Handy–Bessis bounds for the asymmetric double well x⁸ − 5x³ + 4x²

A particle on the whole line has H = p² + V, with V = x⁸ − 5x³ + 4x² and ħ = 2m = 1. V has a local minimum of −0.0163 at x ≈ 0.966; a local minimum of 0 at x = 0; a local maximum of 0.387 at x ≈ 0.548. Bound the lowest level, E₀.

Bounds, including derived ones, are rounded outwards (lower ones down, upper ones up). Widths come from the printed numbers.

The lowest state has no node, so μₜ = ∫xᵗψ dx are the moments of a positive measure. For a test function h, (H − E)h = R with
  R = −h″ + (x⁸ − 5x³ + 4x² − E)h.
At E = E₀, ∫Rψ dx = 0. Taking h = xᵗ gives
  μₜ₊₈ − 5μₜ₊₃ + 4μₜ₊₂ − Eμₜ − t(t − 1)μₜ₋₂ = 0
With μ₀ = 1, in terms of E, μ₁, μ₂, μ₃, μ₄, μ₅ and μ₆,
  μ₈ = E − 4μ₂ + 5μ₃
  μ₉ = Eμ₁ − 4μ₃ + 5μ₄
  μ₁₀ = 2 + Eμ₂ − 4μ₄ + 5μ₅
  μ₁₁ = 6μ₁ + Eμ₃ − 4μ₅ + 5μ₆

Their Hankel matrix must be positive. For instance,
  μ₆μ₈ − μ₇² = Eμ₆ − 4μ₂μ₆ + 5μ₃μ₆ − μ₇² ≥ 0
  μ₈μ₁₀ − μ₉² = 2E − 8μ₂ + E²μ₂ + 10μ₃ − 4Eμ₄ + 5Eμ₅ − E²μ₁² + 8Eμ₁μ₃ − 10Eμ₁μ₄ − 4Eμ₂² + 5Eμ₂μ₃ + 16μ₂μ₄ − 20μ₂μ₅ − 16μ₃² + 20μ₃μ₄ + 25μ₃μ₅ − 25μ₄² ≥ 0
Where that fails, some h has R > 0, which the integral above forbids at E₀. At E = 1,
  h = x⁴ − 1.7x³ − 4x² + 3.5x + 7
  h″ = 12x² − 10.2x − 8
  R = x¹² − 1.7x¹¹ − 4x¹⁰ + 3.5x⁹ + 7x⁸ − 5x⁷ + 12.5x⁶ + 13.2x⁵ − 34.5x⁴ − 19.3x³ + 20x² + 6.7x + 1
R is positive, with minimum 0.38 at x ≈ 1.01. As h > 0 too, the local energy E + R/h exceeds E, and E₀ > 1 (Barta).
At E = 2.4,
  h = x⁶ − 2x⁵ − 10x⁴ + 14x³ + 37x² − 23x − 41
  h″ = 30x⁴ − 40x³ − 120x² + 84x + 74
  R = x¹⁴ − 2x¹³ − 10x¹² + 14x¹¹ + 37x¹⁰ − 28x⁹ − 27x⁸ + 42x⁷ − 112.4x⁶ − 124.2x⁵ + 257x⁴ + 119.4x³ − 132.8x² − 28.8x + 24.4
R is positive, with minimum 2.4 at x ≈ 0.502. Here h changes sign at x ≈ −1.07 and 1.49. Kept only where h < 0, so that hR < 0, the test function is a trial state of energy below E, so E₀ < 2.4.
The table has the best bounds found as more moments are used, each with an exactly checked h. Diagonalization guides the search for E. The interval's width is relative to the first excitation energy, E₁ − E₀ ≈ 4.32.

moments up to | matrix size | E₀ | width | seconds
x⁸ | 5 | ≥ −0.1 | — | 0.03
x¹⁰ | 6 | ≥ −0.1 | — | 0.03
x¹² | 7 | ≥ 1.1 | — | 0.03
x¹⁴ | 8 | [1.24, 2.22] | 0.23 | 0.04
x¹⁶ | 9 | [1.48, 2.11] | 0.15 | 0.04
x²⁰ | 11 | [1.707, 1.780] | 0.017 | 0.06
x²⁴ | 13 | [1.727, 1.746] | 0.0044 | 0.08
x²⁸ | 15 | [1.7387, 1.7415] | 6.5×10⁻⁴ | 0.1
x³² | 17 | [1.73916, 1.73967] | 1.2×10⁻⁴ | 0.2
x⁴⁰ | 21 | [1.739534, 1.7395479] | 3.2×10⁻⁶ | 0.4

Any positive factor may multiply both the measure and the test function, which changes the recursion. With moments up to x²⁰, and factors scaled to the diagonalized state's size:

factor | E₀ | width
exp(−0.3x²) | [1.68, 1.765] | 0.020
exp(−x²) | [1.711, 1.774] | 0.015
exp(−2x²) | [1.699, 1.771] | 0.017
exp(−0.2x⁴) | [1.724, 1.754] | 0.0069
exp(−0.5x⁴) | [1.730, 1.756] | 0.0060
exp(−1.3x⁴) | ≤ 1.99 | —

With the factor exp(−0.5x⁴),
  R = −h″ + 4x³h′ + (x⁸ − 4x⁶ − 5x³ + 10x² − E)h
  μₜ₊₈ − 4μₜ₊₆ − 5μₜ₊₃ + 2(2t + 5)μₜ₊₂ − Eμₜ − t(t − 1)μₜ₋₂ = 0
At E = 1.6,
  h = x⁸ − 5x⁶ + x⁵ + 13x⁴ − x³ − 14x² + 7.2x + 17.2
  h′ = 8x⁷ − 30x⁵ + 5x⁴ + 52x³ − 3x² − 28x + 7.2
  h″ = 56x⁶ − 150x⁴ + 20x³ + 156x² − 6x − 28
  R = x¹⁶ − 9x¹⁴ + x¹³ + 33x¹² − 10x¹¹ − 24x¹⁰ + 36.2x⁹ − 103.4x⁸ − 63.8x⁷ + 226.2x⁶ + 46.4x⁵ − 158.8x⁴ − 3.6x³ + 38.4x² − 5.52x + 0.48
R is positive, with minimum 0.25 at x ≈ 0.688. Also h > 0, so E₀ > 1.6.
At E = 2,
  h = x⁶ − 0.5x⁵ − 4x⁴ + 0.9x³ + 5.1x² − 3.1x − 6.15
  h′ = 6x⁵ − 2.5x⁴ − 16x³ + 2.7x² + 10.2x − 3.1
  h″ = 30x⁴ − 10x³ − 48x² + 5.4x + 10.2
  R = x¹⁴ − 0.5x¹³ − 8x¹² + 2.9x¹¹ + 21.1x¹⁰ − 11.7x⁹ + 9.95x⁸ + 17.4x⁷ − 85.9x⁶ − 4.7x⁵ + 85.3x⁴ − 4.45x³ − 23.7x² + 0.8x + 2.1
R is positive, with minimum 0.016 at x ≈ 0.475. Here h changes sign at x ≈ −1.33 and 2.01, so E₀ < 2.

moments up to | E₀ with this factor | width | seconds
x⁸ | ≥ −23.3 | — | 0.03
x¹⁰ | [−1.4, 3.9] | 1.2 | 0.04
x¹² | [1.29, 3.8] | 0.58 | 0.04
x¹⁴ | [1.32, 1.97] | 0.15 | 0.04
x¹⁶ | [1.65, 1.94] | 0.067 | 0.05
x²⁰ | [1.730, 1.756] | 0.0060 | 0.08
x²⁴ | [1.7386, 1.7410] | 5.6×10⁻⁴ | 0.1
x²⁸ | [1.73946, 1.73964] | 4.2×10⁻⁵ | 0.2
x³² | [1.739536, 1.7395475] | 2.7×10⁻⁶ | 0.2
x⁴⁰ | [1.73954284, 1.73954289] | 1.2×10⁻⁸ | 0.5

E₀ is concave in the coefficient of x⁸ in V, with slope ⟨x⁸⟩. The same method gives E₀ ≥ 1.7117728 at 0.93 and E₀ ≥ 1.764801 at 1.07. The chords to E₀ ≤ 1.73954289 at 1 put ⟨x⁸⟩ in [0.360, 0.397], and diagonalization gives 0.378.

Perturbation theory about the oscillator 4x², whose lowest state is exp(−x²), multiplies that state by 1 + h₁ + h₂ + …, with
  h₁ = (960x − 315x² + 640x³ − 210x⁴ − 112x⁶ − 48x⁸)/1536
Its partial sums, of the terms as rounded, compare with the best bounds on E₀ as follows.

order | energy term | sum | (sum − nearer bound)/(E₁ − E₀)
0 and 1 | 617/256 ≈ 2.410 | 2.410 | 0.16
2 | ≈ −3.135 | −0.725 | −0.57
3 | ≈ 54.945 | 54.220 | 12

Let E* be the lowest level for V = x⁸ − 2.5x³ + 4x². With test functions exp(−0.5x⁴) h,
  R = −h″ + 4x³h′ + (x⁸ − 4x⁶ − 2.5x³ + 10x² − E)h
  μₜ₊₈ − 4μₜ₊₆ − 2.5μₜ₊₃ + 2(2t + 5)μₜ₊₂ − Eμₜ − t(t − 1)μₜ₋₂ = 0
  μ₈ = E − 10μ₂ + 2.5μ₃ + 4μ₆
  μ₉ = Eμ₁ − 14μ₃ + 2.5μ₄ + 4μ₇
  μ₁₀ = 2 + 4E − 40μ₂ + Eμ₂ + 10μ₃ − 18μ₄ + 2.5μ₅ + 16μ₆
At E = 1.3,
  h = x⁴ − 2x² + 0.5x + 3
  h′ = 4x³ − 4x + 0.5
  h″ = 12x² − 4
  R = x¹² − 6x¹⁰ + 0.5x⁹ + 11x⁸ − 4.5x⁷ + 14x⁶ + 5x⁵ − 38.55x⁴ − 0.5x³ + 20.6x² − 0.65x + 0.1
R is positive, with minimum 0.095 at x ≈ 0.0158. Also h > 0, so E* > 1.3.
At E = 2.4,
  h = x⁶ − 3x⁴ + 0.24x³ + 4.2x² − 0.8x − 3.95
  h′ = 6x⁵ − 12x³ + 0.72x² + 8.4x − 0.8
  h″ = 30x⁴ − 36x² + 1.44x + 8.4
  R = x¹⁴ − 7x¹² + 0.24x¹¹ + 16.2x¹⁰ − 4.26x⁹ + 13.25x⁸ + 10.7x⁷ − 65.2x⁶ − 5.22x⁵ + 54.8x⁴ − 1.901x³ − 13.58x² + 0.48x + 1.08
R is positive, with minimum 0.020 at x ≈ −0.395. Here h changes sign at x ≈ −1.31 and 1.41, so E* < 2.4.
Moments up to x⁴⁰ put E* in [2.07837895, 2.07837899], and E* − E₀ in [0.33883606, 0.33883615].